25 spin-polarized electrons on Haldane's sphere at 2l = 49 with V₁, V₃ and V₅ repulsion

N = 25 spin-polarized electrons share the 50 orbitals of one Landau level on a sphere, a finite shell with l = 49/2. That is one flux quantum above the value 2l = 2 N − 2 of the composite-fermion liquid ν = 1/2 state. With n_m the number of pairs of angular momentum 2l − m (m odd), and Haldane's pseudopotentials V_m as coefficients,
H = n₁ + n₃ + n₅.
Bound the ground-state energy E.

Bounds are rounded outwards (lower ones down, upper ones up), and the certificate's constant down. Gaps come from the printed numbers.

The 25 numbers n_m ≥ 0 sum to 300. Spread evenly over the pair states they give 68.33, the mean energy of all 1.3×10¹⁴ states. The occupations 11100000000011111111111110000000000000111111111000 of the L_z orbitals give E ≤ 57.55. An unrestricted determinant (0.7 s) gives E ≤ 57.01. Gaps to the best upper bound are given as shares of the 11.32 gained below that mean.

Minimizing ⟨H⟩ over mean n_m, under conditions that every state obeys, bounds E from below. The rank-k density multipole has the square G_k = 25 + 2 Σ R_k(m) n_m ≥ 0, where the 6j symbol in R_k(m) = 50(−1)^m{49/2 49/2 49−m; 49/2 49/2 k} makes it a polynomial in x = (49 − m)(50 − m)/1249.5 − 1: R₁ = x, R₂ = (2499 x² + 2 x − 833)/1664.
The G_k with k ≤ 2 leave the bound at the trivial 0.
With G₁, …, G₃ alone, the minimum 11.37 has n₁ ≈ 11.38, n₇ ≈ 145.98, n₂₇ ≈ 103.79 and n₂₉ ≈ 38.85, where R₃ ≈ 0.401, −0.449, 0.367, 0.266 and G₁ = G₂ = G₃ = 0. Dually, with rounded multipliers, every V_m ≥ 0.0951 + 0.4338 R₁ + 0.5405 R₂ + 0.3990 R₃, and Σ R_k n_m ≥ −12.5, so E ≥ 300·0.0951 − 12.5·1.3733 ≥ 11.36.
With G₁, …, G₄ alone, the minimum 21.94 has n₁ ≈ 21.95, n₇ ≈ 116.61, n₂₁ ≈ 29.68, n₂₃ ≈ 103.88 and n₄₉ ≈ 27.89, where R₄ ≈ 0.123, −0.204, −0.016, −0.182, 1.000 and G₁ = G₂ = G₃ = G₄ = 0. Dually, again with rounded multipliers, every V_m ≥ 0.1340 + 0.4013 R₁ + 0.4953 R₂ + 0.3971 R₃ + 0.1690 R₄, so E ≥ 300·0.1340 − 12.5·1.4627 ≥ 21.91.
With G₁, …, G₅ alone, the minimum 23.47 has n₁ ≈ 23.47, n₇ ≈ 110.34, n₁₉ ≈ 23.58, n₂₁ ≈ 92.89, n₃₇ ≈ 41.92 and n₃₉ ≈ 7.80, where R₅ ≈ −0.123, 0.193, −0.343, −0.326, 0.186, −0.037 and G₁ = G₂ = G₃ = G₄ = G₅ = 0.
With G₁, …, G₈ alone, the minimum 23.73 has n₁ ≈ 23.74, n₇ ≈ 108.76, n₁₉ ≈ 78.62, n₂₁ ≈ 15.49, n₂₉ ≈ 29.13, n₃₁ ≈ 26.46 and n₄₉ ≈ 17.80, where R₈ ≈ −0.456, −0.180, −0.151, −0.282, 0.316, 0.273, 1.000 and G₁ = G₂ = G₃ = G₄ = G₅ = G₈ = 0.
Each row gives the bound, and the multipole that its minimum violates most, both from unrounded n_m.
conditions | E ≥ | gap | worst multipole | time
G_k, k ≤ 2 | 0.00 | 504% | G₃ = −283 | 1 ms
G_k, k ≤ 3 | 11.37 | 403% | G₄ = −149 | 2 ms
G_k, k ≤ 4 | 21.94 | 310% | G₄₁ = −88 | 2 ms
G_k, k ≤ 5 | 23.47 | 296% | G₈ = −133 | 3 ms
G_k, k ≤ 6 | 23.47 | 296% | G₈ = −133 | 3 ms
G_k, k ≤ 8 | 23.73 | 294% | G₉ = −146 | 5 ms
G_k, k ≤ 10 | 32.90 | 213% | G₁₁ = −47 | 8 ms
G_k, k ≤ 12 | 34.53 | 199% | G₁₅ = −73 | 10 ms
G_k, k ≤ 16 | 35.31 | 192% | G₂₃ = −48 | 30 ms
G_k, k ≤ 20 | 35.31 | 192% | G₂₃ = −48 | 50 ms
G_k, k ≤ 28 | 36.40 | 182% | G₃₅ = −4.4 | 0.2 s
G_k, k ≤ 49 | 36.44 | 182% | all ≥ 0 | 0.5 s

A rounded certificate for the full linear program subtracts
0.3412 G₁ + 0.3338 G₂ + 0.2182 G₃ + 0.0215 G₄ + 0.1331 G₇ + 0.1783 G₈ + 0.1687 G₉ + 0.0602 G₁₀ + 0.0568 G₁₄ + 0.0679 G₁₅ + 0.0684 G₁₆ + 0.0144 G₂₂ + 0.0293 G₂₃ + 0.0071 G₂₄ + 0.0022 G₂₈ + 0.0101 G₃₅
from H, leaving the constant −42.78000 and pair energies ≥ 0.26397. So E ≥ 300·0.26397 − 42.78000 ≥ 36.41. The best trial state's excess of 20.60 over that sits, by unrounded values, in n₅ (27%), G₉ (9%), G₈ (8%), G₇ (6%), G₁₆ (5%) and G₁₅ (5%), with the other 40% in smaller terms. The unrounded certificate, which isn't printed, proves the stronger 36.44.

For cubic O, O†O + OO† has no three-body part, so it constrains the n_m too. Its positivity for O = a†a†a† (T1: 69 blocks up to 8×8, 0.3 s) gives 44.82 (gap 108%). Adding O = a†a†a (T2: 73 blocks up to 25×25, 1 s) gives 49.73 (gap 64%). In all, 49.73 ≤ E ≤ 57.01, with the lower bound from the run with T2, whose own certificate isn't printed.

The mean n_m for m ≤ 19 at each optimum, and the structure factor from all the unrounded n_m (uncertified):
m | x | spread evenly | linear program | + T1, T2 | best trial
1 | 0.88 | 23.76 | 23.49 | 21.94 | 22.58
3 | 0.73 | 22.78 | 12.95 | 15.94 | 16.88
5 | 0.58 | 21.80 | 0 | 11.86 | 17.55
7 | 0.45 | 20.82 | 54.32 | 34.43 | 22.08
9 | 0.31 | 19.84 | 13.35 | 21.35 | 23.66
11 | 0.19 | 18.86 | 30.47 | 25.93 | 22.84
13 | 0.07 | 17.88 | 17.66 | 17.19 | 20.60
15 | −0.05 | 16.90 | 23.77 | 17.59 | 18.49
17 | −0.15 | 15.92 | 12.82 | 15.24 | 16.04
19 | −0.26 | 14.94 | 0 | 8.96 | 13.81
G_k/25 for k = 1, …, 12, linear program: 0, 0, 0, 0, 3.44, 0.04, 0, 0, 0, 0, 0.81, 2.09.
+ T1, T2: 0.02, 0.07, 0.15, 0.32, 2.11, 0.39, 0.25, 0.20, 0.27, 0.43, 0.85, 0.89.
Best trial: 0.04, 0.11, 0.18, 1.00, 1.22, 0.32, 0.35, 0.39, 0.44, 0.52, 0.58, 0.56.

Adding ⟨H⟩ ≤ 57.01 and extremizing each quantity proves that every ground state has 13.29 ≤ ⟨n₁⟩ ≤ 28.30, 10.98 ≤ ⟨n₃⟩ ≤ 31.59, 0.64 ≤ ⟨G₅⟩ ≤ 60.40 and G₁ ≤ 22.5. As L(L + 1) = 624.75 G₁, its angular momentum is L ≤ 235/2, out of a possible 625/2.